Moment hierarchy for the spin-1/2 XXZ model on a partly diamond-decorated Cairo pentagonal lattice, J = (−1, 0.5, −1), Δ = −0.25

Spins 1/2 with Pauli matrices X, Y, Z sit on the infinite Cairo pentagonal lattice with each bond of one kind replaced by a bonded pair of sites, each joined to both its ends. Its 2D cell has ten sites (A1, A2, B1 to B4, C1 to C4), and B3(0,−1) is B3 shifted by (0,−1) cells. Each cell's 18 bonds form three symmetry classes:
class 1, J₁ = −1: A1–B1, A1–B2, A1–B3(0,−1), A1–B4(−1,0), A2–B1, A2–B2(1,0), A2–B3, A2–B4(0,1) (original bonds, making a connected net)
class 2, J₂ = 0.5: B1–C1, B1–C2, B2–C3, B2–C4, B3–C3, B3–C4, B4–C1, B4–C2 (making squares)
class 3, J₃ = −1: C1–C2, C3–C4 (making dimers)
H = Σ J (XᵢXⱼ + YᵢYⱼ + Δ ZᵢZⱼ) counts each bond once, with Δ = −0.25. Bound the ground-state energy per site, e.

Bounds and proved ranges are rounded outwards (lower ends down, upper ends up). Gaps and percentages come from the printed numbers.

Let t₁, t₂, t₃ be the means of ⟨XX + YY⟩ over each class and z₁, z₂, z₃ those of ⟨ZZ⟩ over each class. Then e = −0.8 t₁ + 0.4 t₂ − 0.2 t₃ + 0.2 z₁ − 0.1 z₂ + 0.05 z₃. Averaged over spin rotations about z, a bond has ⟨XX⟩ = ⟨YY⟩ = t/2. One bond splits into blocks with ZZ = −1 and 1, with levels −2.25, 1.75, 0.25 in classes 1 and 3; −0.875, 1.125, −0.125 in class 2. Term by term, e ≥ −2.25 − (4/5) × 0.875 = −2.9500.

Any state bounds e from above. These repeat a unit along the given cell vectors, perhaps with commuting or disjoint gates on top, so that interval arithmetic can evaluate them on the infinite lattice.
optimized unit | repeated by | e ≤
ten unentangled spins | (1,0) (0,1) | −1.4 + 10⁻⁶
ten spins with 18 commuting gates exp(−iθSᶻSᶻ), one a bond, in local axes | (1,0) (0,1) | −1.6187
one 16-site and two 2-site clusters | (1,1) (1,−1) | −1.5850
one 16-site and two 2-site clusters joined by three 4-site and one 3-site gate | (1,0) (0,2) | −1.6267

The matrix ⟨P†Q⟩ over any list of operators is positive semidefinite in every state. A ground state averaged over symmetries keeps its energy, so entries can be equated under translations and 16 point operations, and many vanish or coincide by spin symmetries and time reversal. Optimizing over the remaining entries, or moments, is a semidefinite program, whose dual certificate is verified in interval arithmetic. Lists are centred on A1, B1 and C1, with 1 included, and reach is the sum of an operator's sites' distances from the centre, in bonds. For example, with A1, B1, B2, B3(0,−1) as sites 0 to 3, the matrix's real part includes
P \ Q | X₀ | X₁ | X₂ | iZ₀Y₂ | iZ₀Y₃
X₀ | 1 | (1/2)t₁ | (1/2)t₁ | (1/2)t₁ | (1/2)t₁
X₁ | (1/2)t₁ | 1 | ⟨X₁X₂⟩ | 0 | 0
X₂ | (1/2)t₁ | ⟨X₁X₂⟩ | 1 | −z₁ | 0
iZ₀Y₂ | (1/2)t₁ | 0 | −z₁ | 1 | ⟨Y₂Y₃⟩
iZ₀Y₃ | (1/2)t₁ | 0 | 0 | ⟨Y₂Y₃⟩ | 1

rung | operators added (how many at each centre) | moments | e ≥ | relative gap to −1.6267 | seconds
1 | X, Y, Z to reach 1 (15+15+12); H's own bond strings to reach 1 (12+12+9) | 16 | −1.8374 | 13% | <0.1
2 | X, Y, Z to reach 3 (87+84+54); H's own bond strings to reach 4 (60+39+27) | 292 | −1.8374 | 13% | 0.1
3 | other Pauli strings on bonds to reach 4 (120+78+54) | 482 | −1.7162 | 5.5% | 0.3
4 | products of spins two steps apart to reach 3 (162+108+81) | 1171 | −1.6934 | 4.1% | 1
5 | three-spin products to reach 2 (162+162+81) | 1379 | −1.6830 | 3.5% | 2
6 | X, Y, Z to reach 4 (159+129+126); other Pauli strings on bonds to reach 6 (240+228+126); three-spin products to reach 4 (486+405+324) | 3924 | −1.6670 | 2.5% | 20
Three-spin products live on connected triples.

Starting from rung 5's −1.6830, each group of operators is either dropped or extended by one shell, and the extensions' gains were used to choose rung 6:
operators | e ≥ if dropped | next reach (how many) | moments | e ≥ if extended
X, Y, Z | −1.6995 | 4 (159+129+126) | 2143 | −1.6764
H's own bond strings | −1.6832 | 5 (120+99+63) | 2001 | −1.6824
other Pauli strings on bonds | −1.6913 | 5 (240+198+126) | 2107 | −1.6747
products of spins two steps apart | −1.6968 | not run | – | –
three-spin products | −1.6934 | 3 (486+378+216) | 1810 | −1.6781
Dropping X, Y, Z costs most, 0.0165 or 29% of that rung's gap. Of the extensions that were run, that of other Pauli strings on bonds gains most, 0.0083 or 15% of that rung's gap.

Rung 6 raises the −2.9500 found by hand to −1.6670, with a separate certificate that isn't printed. So −1.6670 ≤ e ≤ −1.6267, which is 0.2267 to 0.2670 below the unentangled state's −1.4. Quantum Monte Carlo on 1000 sites at temperature 1/10 gives an uncertified −1.6405 ± 0.0005, 66% of the way from the lower bound to the upper. Minimizing and maximizing a mean under rung 5 and e ≤ −1.6267 bounds it too.
symmetry-averaged mean | rung 6, uncertified | best trial state | proved range
t₁ | 1.126 | 1.106 | 1.028 to 1.167
t₂ | −0.953 | −0.903 | −1.187 to −0.578
t₃ | 1.589 | 1.573 | not run
z₁ | −0.243 | −0.227 | not run
z₂ | −0.110 | −0.078 | not run
z₃ | −0.589 | −0.573 | −0.877 to −0.183
XX on A1–C1 (2 steps) | −0.366 | not run | −0.492 to −0.173
XX on A1–A2 (2 steps) | 0.405 | not run | 0.197 to 0.539
XX on A1–B3 (3 steps) | 0.419 | not run | 0.184 to 0.561
XX on A1–B1(0,−1) (3 steps) | 0.410 | not run | not run
XX on A1–A1(1,0) (4 steps) | 0.391 | not run | not run

At other values of Δ, rung 5 and a state with commuting gates, its repeating unit and angles chosen afresh for each row, give these bounds, beside some of the rung's uncertified means:
Δ | e ≥ | e ≤ | relative gap | z₁ | z₂ | z₃ | XX on A1–C1
−0.85 | −1.8782 | −1.8008 | 4.3% | −0.31 | −0.07 | −0.75 | −0.28
−0.65 | −1.8068 | −1.7343 | 4.2% | −0.29 | −0.08 | −0.71 | −0.31
−0.45 | −1.7416 | −1.6731 | 4.1% | −0.27 | −0.10 | −0.66 | −0.34
−0.05 | −1.6323 | −1.5725 | 3.8% | −0.23 | −0.13 | −0.52 | −0.40
0.15 | −1.5912 | −1.5363 | 3.6% | −0.20 | −0.16 | −0.42 | −0.43
0.55 | −1.5459 | −1.5000 | 3.1% | −0.12 | −0.24 | −0.17 | −0.49